An infinite buckled honeycomb sheet of BaSe, with a cell of 9.4 bohr and model ions

The sheet has two axes of 9.4 bohr at 120°, and each cell holds Ba at (1/3, 2/3, 0.9) and Se at (2/3, 1/3, −0.9), given as two fractions of those axes and a height z in bohr. The atoms are clamped model ions, with Z = 2, r_c = 2.25 for Ba, and Z = 6, r_c = 0.85 for Se. They repel as point charges, and attract an electron by −Z[erf(2r/r_c + 2) + erf(2r/r_c − 2)]/2r. Electrons, N = 8 per cell, move in all of three-dimensional space with kinetic energy p²/2 and repulsion 1/r (atomic units). Bound the ground-state energy per cell, e, in the limit of large periodic supercells. Then do the same for a second geometry (checkerboard sheet), with N = 8. That sheet has two perpendicular axes of 8.3 bohr, and each cell holds Ba at (0, 0, 0) and Se at (1/2, 1/2, 0), given as two fractions of those axes and a height z in bohr.

Bounds are rounded outwards (lower ones down, upper ones up). Gaps, percentages and bounds on energy differences come from the printed numbers.

From below. Replace the repulsion by erf(r/s)/r with s = 2.2, which is smaller and has a positive Fourier transform. Its energy then lies above its tangent at any reference charge (Onsager). Neutralize each ion by Gaussian clouds ∝ exp(−r²/w²), with the charges Ba 2 (w = 3.9); Se 6 (w = 1.3). The electrons become independent, and a cloud of charge q adds q erf(r/√(w² + s²))/r to its ion's potential, which makes it short-ranged:

r | 0.7 | 1 | 3 | 4 | 6
Ba | 0.43 | 0.38 | −0.11 | −0.096 | −0.019
Se | −0.063 | −1.6 | −0.19 | −0.040 | −0.00090

The constants per cell are −N/(s√π) = −2.052 for the electrons' self-energy, −7.464 for the clouds', and 0.557 from the leftover repulsions Σqq′ erfc(d/√(w² + w′² + s²))/d between sites at distance d. They come from these pairs, at unrounded d:

pair | d | number per cell | energy
Ba–Se | 5.718 | 3 | 0.522
Ba–Ba | 9.400 | 3 | 0.032
Ba–Se | 11.00 | 3 | 0.003
others | – | – | 0.0001

Neumann walls can only lower the levels, so cut space at a centred slab of thickness 12. Outside it the potential exceeds −0.047, so nothing there lies below the Fermi level, −0.308. Each screened ion's potential is negative from the walls on, so adding its mirror images lowers the potential inside and makes it periodic. Those bands are certified with 2036 cosine and plane waves, where a Schur complement for the others costs 0.014, and on 100 k-points, where concavity in k costs 0.0079. With both allowances they sum to at least −3.490, and the occupied ones, with all but the farthest waves' part of that complement, are:

band | near k = 0 | sampled range | electrons | energy
1 | −0.786 | −0.786 to −0.785 | 2 | −1.571
2 | −0.318 | −0.329 to −0.318 | 2 | −0.652
3 | −0.318 | −0.325 to −0.318 | 2 | −0.642
4 | −0.310 | −0.310 to −0.308 | 2 | −0.617
The energies total −3.482. Concavity, the farthest waves and rounding take off another 0.008.

From above. Take Bloch orbitals that vanish on the walls (1885 waves, periodic parts frozen around each of 25 k-points). Confining the electric field to the slab can only raise its energy (Thomson), which bounds the electrostatics by an Ewald sum over mirror images, whose cores only repel. The freezing damps exchange at separation r by no more than a factor 1 − (r/22)², and what lies beyond is negative and dropped.

trial state | kinetic | ions and Hartree ≤ | exchange ≤ | e ≤ | time
unpolarized | 3.387 | −10.974 | −2.194 | −9.78 | 11 s

The lower bound depends on the clouds as follows, each with its own s. The sums list the three constants in the order above, and gaps are relative to the trial state's exchange energy.

clouds | s | constants + bands | e ≥ | gap to −9.78, over 2.194 | time
points (w = 0) | 2.4 | −1.881 − 9.403 + 0.005 − 2.027 | −13.31 | 161% | 17 s
Ba 2 (w = 3.9); Se 6 (w = 1.3) | 2.2 | −2.052 − 7.464 + 0.557 − 3.490 | −12.45 | 122% | 12 s

At fixed clouds, s trades two losses, measured here in the best trial state: the dropped repulsion erfc(r/s)/r, mirror images included, and the energy of the density's fluctuations about its mean.

s | dropped repulsion | fluctuations | constants + bands | e ≥
0.99 | 0.356 | 2.64 | −4.559 − 10.130 + 0.375 − 0.384 | −14.70
1.5 | 0.800 | 1.32 | −3.009 − 8.955 + 0.434 − 0.917 | −12.45
2.2 | 1.59 | 0.648 | −2.052 − 7.464 + 0.557 − 3.490 | −12.45
2.8 | 2.31 | 0.398 | −1.612 − 6.428 + 0.702 − 5.985 | −13.33
3.3 | 2.92 | 0.281 | −1.368 − 5.728 + 0.852 − 7.854 | −14.10

The walls can also be moved in. The spreads are the electrons' uncertified rms z.

slab | potential outside ≥ | e ≥ (Neumann) | spread | e ≤ (Dirichlet) | spread
8 | −0.25 | −12.61 | 1.57 | −9.59 | 1.47
10 | −0.11 | −12.47 | 1.51 | −9.74 | 1.60
12 | −0.047 | −12.45 | 1.49 | −9.78 | 1.68

So −12.45 ≤ e ≤ −9.78, a gap of 0.334 per electron. Per cell it is 122% of the trial exchange energy and 27% of the upper bound's size. Narrowing the slab to 8 costs 0.16 below and 0.19 above. At s = 2.2 the two losses make up 59.6% and 24.3% of the gap, and the band sum's allowances 0.8%, which leaves 15.3% for the rest.

The second sheet. With s = 2.2 and the clouds Ba 2 (w = 3.5); Se 6 (w = 1.3), the pair terms include 0.454 from 4 Ba–Se at 5.869, 0.029 from 2 Ba–Ba at 8.300 and 0.001 from 2 Ba–Ba at 11.74. In a slab of 10, the floor outside is −0.045 and the bands fill to −0.292:

band | parity | near k = 0 | sampled range | electrons | energy
1 | even in z | −0.775 | −0.775 to −0.773 | 2 | −1.548
2 | even in z | −0.307 | −0.327 to −0.307 | 2 | −0.642
3 | even in z | −0.306 | −0.325 to −0.305 | 2 | −0.623
4 | odd in z | −0.299 | −0.299 to −0.292 | 2 | −0.590
The energies total −3.403. Concavity, the farthest waves and rounding take off another 0.012.

trial state | kinetic | ions and Hartree ≤ | exchange ≤ | e ≤ | time
unpolarized | 3.485 | −11.030 | −2.255 | −9.80 | 10 s

clouds | s | constants + bands | e ≥ | gap to −9.80, over 2.255 | time
points (w = 0) | 2.4 | −1.881 − 9.403 + 0.004 − 2.034 | −13.32 | 156% | 3 s
Ba 2 (w = 3.5); Se 6 (w = 1.3) | 2.2 | −2.052 − 7.501 + 0.485 − 3.415 | −12.49 | 119% | 3 s

s | dropped repulsion | fluctuations | constants + bands | e ≥
0.99 | 0.370 | 2.59 | −4.559 − 10.174 + 0.279 − 0.309 | −14.77
1.5 | 0.835 | 1.28 | −3.009 − 8.996 + 0.343 − 0.841 | −12.51
2.2 | 1.67 | 0.618 | −2.052 − 7.501 + 0.485 − 3.415 | −12.49
2.8 | 2.45 | 0.375 | −1.612 − 6.460 + 0.661 − 5.953 | −13.37
3.3 | 3.11 | 0.263 | −1.368 − 5.756 + 0.852 − 7.891 | −14.17

slab | potential outside ≥ | e ≥ (Neumann) | spread | e ≤ (Dirichlet) | spread
6 | – | no certificate | – | −9.29 | 1.13
8 | −0.14 | −12.54 | 1.28 | −9.70 | 1.32
10 | −0.045 | −12.49 | 1.24 | −9.80 | 1.43

So −12.49 ≤ e ≤ −9.80, a gap of 0.336 per electron. Per formula unit, the second energy minus the first lies between −2.71 and 2.65, though the upper bounds alone differ by −0.02.